Boundary terms in a cluster bound for the spinless t–V model on the chain at n = 1/2

Spinless fermions move on an infinite one-dimensional lattice. The bonds are j–(j+1). Each site has two bonds.

  H = Σ_bonds [−t T_ij + V q_i q_j],

with T_ij = c†_i c_j + h.c. and q_i = n_i − ½. Here t = 1 and V = 4. There are n = 1/2 fermions per site, and e is the ground-state energy per site.

Take 6 consecutive sites, numbered 1 to 6. Which equalities between the means of equivalent operators raise its lower bound on e most, starting from equal weights?

Bounds are rounded outwards (lower ones down, upper ones up). Gaps and percentages come from the printed numbers.

Averaging a ground state over the lattice's symmetries keeps its energy and gives equivalent terms equal means. So if a cluster operator h has the same total coefficient, for each type of term, as one cell of H, then e = ⟨h⟩, which is at least the lowest level λ of h over all sectors of particle number. Particle–hole symmetry makes a chemical potential unnecessary. A cluster's means refer to the lowest state of h, or to a mixture if there are several. The cluster has the bonds 12 23 34 45 56. Equal weights give
  h = −0.2(T_12 + T_23 + T_34 + T_45 + T_56) + 0.8(q_1 q_2 + q_2 q_3 + q_3 q_4 + q_4 q_5 + q_5 q_6),
and e ≥ −1.3578. The largest sector has 20 states. Some of the means that should agree are (uncertified)
  T_12 0.815, T_23 0.298, T_34 0.704;
  q_1 q_2 −0.235, q_2 q_3 −0.136, q_3 q_4 −0.222.

Upper bounds come from trial states. Uncorrelated sites, filled at random, have energy 0. A Hartree–Fock state in a doubled cell (densities that differ by up to 0.81 on equivalent sites) gives e ≤ −1.2246. A matrix-product state of bond dimension 16 gives e ≤ −1.2344. A gap is the distance from a lower bound to −1.2344, relative to the energy 1.2344 gained over the uncorrelated sites.

If operators F and G are equivalent in the lattice, a multiple of F − G may be added to h, and the best one forces ⟨F⟩ = ⟨G⟩. Below, operators are averaged over the permutations generated by (1 6)(2 5)(3 4). For the five types of operator whose means disagree most, among simple ones on up to three orbitals, imposing just the most violated relation gives
  T_12 − T_23, with mean 0.517: e ≥ −1.3029;
  T_25 − T_14, with mean 0.195: e ≥ −1.3449;
  q_2 q_3 − q_1 q_2, with mean 0.099: e ≥ −1.3017;
  q_3 T_46 − q_2 T_35, with mean 0.060: e ≥ −1.3368;
  q_2 q_5 − q_1 q_4, with mean 0.051: e ≥ −1.3398.
Each step below makes such trials and keeps the best, reoptimizing all coefficients.
step | F | G | ⟨F⟩, ⟨G⟩ before | both after | lower bound | its rise as a share of the starting gap
1 | q_2 q_3 | q_1 q_2 | −0.136, −0.235 | −0.197 | −1.3017 | 45%
2 | T_12 | T_34 | 0.561, 0.419 | 0.492 | −1.2870 | 12%
3 | q_3 q_4 | q_2 q_3 | −0.185, −0.197 | −0.193 | −1.2853 | 1.4%
4 | T_14 | T_25 | −0.181, −0.186 | −0.182 | −1.2853 | 0%

At step 2 the largest mismatch, 0.165 between T_25 and T_14, would have gained 0.0081, against 0.0147 for the one kept. Step 4 brings in operators that h did not contain. Rounded to three decimals, the final certificate adds to h
  1.226(q_2 q_3 − q_1 q_2) + 0.182(T_12 − T_34) + 0.296(q_3 q_4 − q_2 q_3) + 0.006(T_14 − T_25).
With 0, 1, 2, … fermions the lowest levels are about 1.00, −0.61, −1.21, −1.285, −1.21, −0.61, 1.00. The proved minimum gives e ≥ −1.2853.

Optimizing the weights of H's terms imposes 4 relations and gives −1.2853. Whole families add next to nothing to that. The trials were of T_ij, q_i q_j and q_k T_ij, alone and in combination.

The gap 0.0509 of the best bound splits among the terms of H by the difference of their uncertified means:
term | coefficient per site | mean in the bound | in the best trial state | part of the gap
T_ij | −1 | 0.5117 | 0.4381 | 0.074
q_i q_j | 4 | −0.1934 | −0.1991 | −0.023

Result: −1.2853 ≤ e ≤ −1.2344, a gap of 4.1%. The lower bound comes from step 4, as worked above.